Bottom of the lowest band, from local energies, in an orthorhombic lattice with space group Pcc2

A particle in the infinite continuum has H = −∇² + V, where

V = C₁ + C₂ − 0.6 C₃ + 1.5 C₄
C₁ = cos x
C₂ = cos y
C₃ = sin 2z
C₄ = sin x sin y cos z

The coordinates are the phases bᵢ·r of the cell's reciprocal basis, so ∇² = ∂x² + 1.5∂y² + 0.5∂z², with energies in units of ħ²b₁²/2m. Reciprocal vectors G = (h, j, l) have integer entries, and |G|² = h² + 1.5j² + 0.5l². Bound the least energy E₀, which is measured from V's mean.

Bounds are rounded outwards (lower ones down, upper ones up). Percentages come from the printed numbers.

Term by term V ≥ −(1×1 + 1×1 + 0.6×1 + 1.5×1) = −4.1, and subdividing the cell proves V ≥ v = −2.62. To improve on E₀ ≥ −2.62, write H = (∇ + ∇S)†·(∇ + ∇S) + ε, with S real and periodic. Here ε = V + ∇²S − |∇S|² is the local energy of exp(−S). The first term is nonnegative and annihilates exp(−S), so min ε ≤ E₀ ≤ max ε (Barta).

Build S from C₁, C₂, C₃ and C₄. Each symmetrized wave C below has −∇²C = tC, so its coefficient in ∇Cᵢ·∇Cⱼ is that in CᵢCⱼ times (tᵢ + tⱼ − t)/2.

wave | t | size at most
C₁ | 1 | 1
C₂ | 1.5 | 1
C₃ | 2 | 1
C₄ | 3 | 1
C₅ = cos 2z | 2 | 1
C₆ = cos x cos y | 2.5 | 1
C₇ = sin x sin y sin z | 3 | 1
C₈ = cos x sin 2z | 3 | 1
C₉ = cos y sin 2z | 3.5 | 1
C₁₀ = cos 2x | 4 | 1
C₁₁ = sin 2x sin y cos z | 6 | 1
C₁₂ = cos 2x cos 2z | 6 | 1
C₁₃ = cos 2y | 6 | 1
C₁₄ = sin x sin y sin 3z | 7 | 1
C₁₅ = sin x sin 2y cos z | 7.5 | 1
C₁₆ = cos 2y cos 2z | 8 | 1
C₁₇ = cos 4z | 8 | 1
C₁₈ = cos 2x cos 2y | 10 | 1
C₁₉ = cos 2x cos 2y cos 2z | 12 | 1

C₁² = 1/2 + (1/2) C₁₀, so |∇C₁|² = 1/2 − (1/2) C₁₀
C₁C₂ = C₆, so ∇C₁·∇C₂ = 0
C₁C₃ = C₈, so ∇C₁·∇C₃ = 0
C₁C₄ = (1/2) C₁₁, so ∇C₁·∇C₄ = −(1/2) C₁₁
C₂² = 1/2 + (1/2) C₁₃, so |∇C₂|² = 3/4 − (3/4) C₁₃
C₂C₃ = C₉, so ∇C₂·∇C₃ = 0
C₂C₄ = (1/2) C₁₅, so ∇C₂·∇C₄ = −(3/4) C₁₅
C₃² = 1/2 − (1/2) C₁₇, so |∇C₃|² = 1 + C₁₇
C₃C₄ = (1/2) C₇ + (1/2) C₁₄, so ∇C₃·∇C₄ = (1/2) C₇ − (1/2) C₁₄
C₄² = 1/8 + (1/8) C₅ − (1/8) C₁₀ − (1/8) C₁₂ − (1/8) C₁₃ − (1/8) C₁₆ + (1/8) C₁₈ + (1/8) C₁₉, so |∇C₄|² = 3/8 + (1/4) C₅ − (1/8) C₁₀ + (1/8) C₁₆ − (1/4) C₁₈ − (3/8) C₁₉

For S = s₁C₁ + s₂C₂ + s₃C₃ + s₄C₄, ε has mean −0.5 s₁² − 0.75 s₂² − s₃² − 0.375 s₄², and its terms include C₁ times 1 − s₁, C₂ times 1 − 1.5 s₂, C₃ times −0.6 − 2 s₃ and C₄ times 1.5 − 3 s₄.

The coefficients 1, 2/3, −0.3 and 0.5 would make ∇²S cancel V. Tuned for a term-by-term estimate, S = 0.25 C₁ + 0.25 C₂ − 0.25 C₃ + 0.5 C₄ gives
ε = −0.234375 + 0.75 C₁ + 0.625 C₂ − 0.1 C₃ − 0.0625 C₅ + 0.125 C₇ + 0.0625 C₁₀ + 0.125 C₁₁ + 0.046875 C₁₃ − 0.125 C₁₄ + 0.1875 C₁₅ − 0.03125 C₁₆ − 0.0625 C₁₇ + 0.0625 C₁₈ + 0.09375 C₁₉.
The waves add up to at most 2.4594 in size, so E₀ ≥ −2.694, which is no better than v.

Tuned for the true minimum, S = 0.5 C₁ + 0.4 C₂ − 0.24 C₃ + 0.33 C₄ gives
ε = −0.3434375 + 0.5 C₁ + 0.4 C₂ − 0.12 C₃ + 0.51 C₄ − 0.027225 C₅ + 0.0792 C₇ + 0.1386125 C₁₀ + 0.165 C₁₁ + 0.12 C₁₃ − 0.0792 C₁₄ + 0.198 C₁₅ − 0.0136125 C₁₆ − 0.0576 C₁₇ + 0.027225 C₁₈ + 0.0408375 C₁₉.
At (π/2, π/2, π), ε ≈ −1.115, and subdivision proves −1.141 ≤ ε ≤ 1.03 everywhere.

Since min ε is concave in S, it can be maximized numerically, and then proved by subdivision. The listed waves join S in order of their terms' sizes in the last ε above. The shortfall is measured from the upper end of −0.8097 ≤ E₀ ≤ −0.8096, which Ritz's method and a Schur complement give in 486 fully symmetric functions (the ground state is positive, so it has that symmetry).

waves in S | rounded coefficients of C₁, C₂, C₃, C₄ | E₀ ≥ | relative shortfall | time
C₁, C₂, C₃ and C₄ | 0.50, 0.40, −0.24, 0.33 | −1.140 | 41% | 0.1 s
+ C₁₁, C₁₅ | 0.51, 0.40, −0.24, 0.33 | −1.129 | 39% | 0.2 s
+ C₇, C₁₀, C₁₃ | 0.66, 0.51, −0.23, 0.39 | −1.008 | 25% | 0.3 s
+ C₅, C₁₄, C₁₇, C₁₈, C₁₉ | 0.68, 0.52, −0.28, 0.43 | −0.905 | 12% | 1.9 s
+ C₆, C₈, C₉, C₁₂, C₁₆ | 0.68, 0.52, −0.28, 0.42 | −0.893 | 10% | 4.0 s
+ 19 more from the previous row's ε | 0.75, 0.56, −0.28, 0.45 | −0.854 | 5.5% | 1.4 s

Add one wave to C₁, C₂, C₃ and C₄ and optimize again, for six of the 15 others. C₁₀ with a rounded coefficient of 0.018 gives E₀ ≥ −1.120 (removing 6.1% of the shortfall), C₁₁ with 0.0087 gives −1.131 (2.7%) and C₁₅ with 0.0044 gives −1.129 (3.3%). C₇, C₁₃ and C₁₄ each remove little or nothing.

Second-order perturbation theory gives −1²×(1/2)/1 − 1²×(1/2)/1.5 − 0.6²×(1/2)/2 − 1.5²×(1/8)/3 ≈ −1.017, which is provably too low, by about 26% of |E₀|.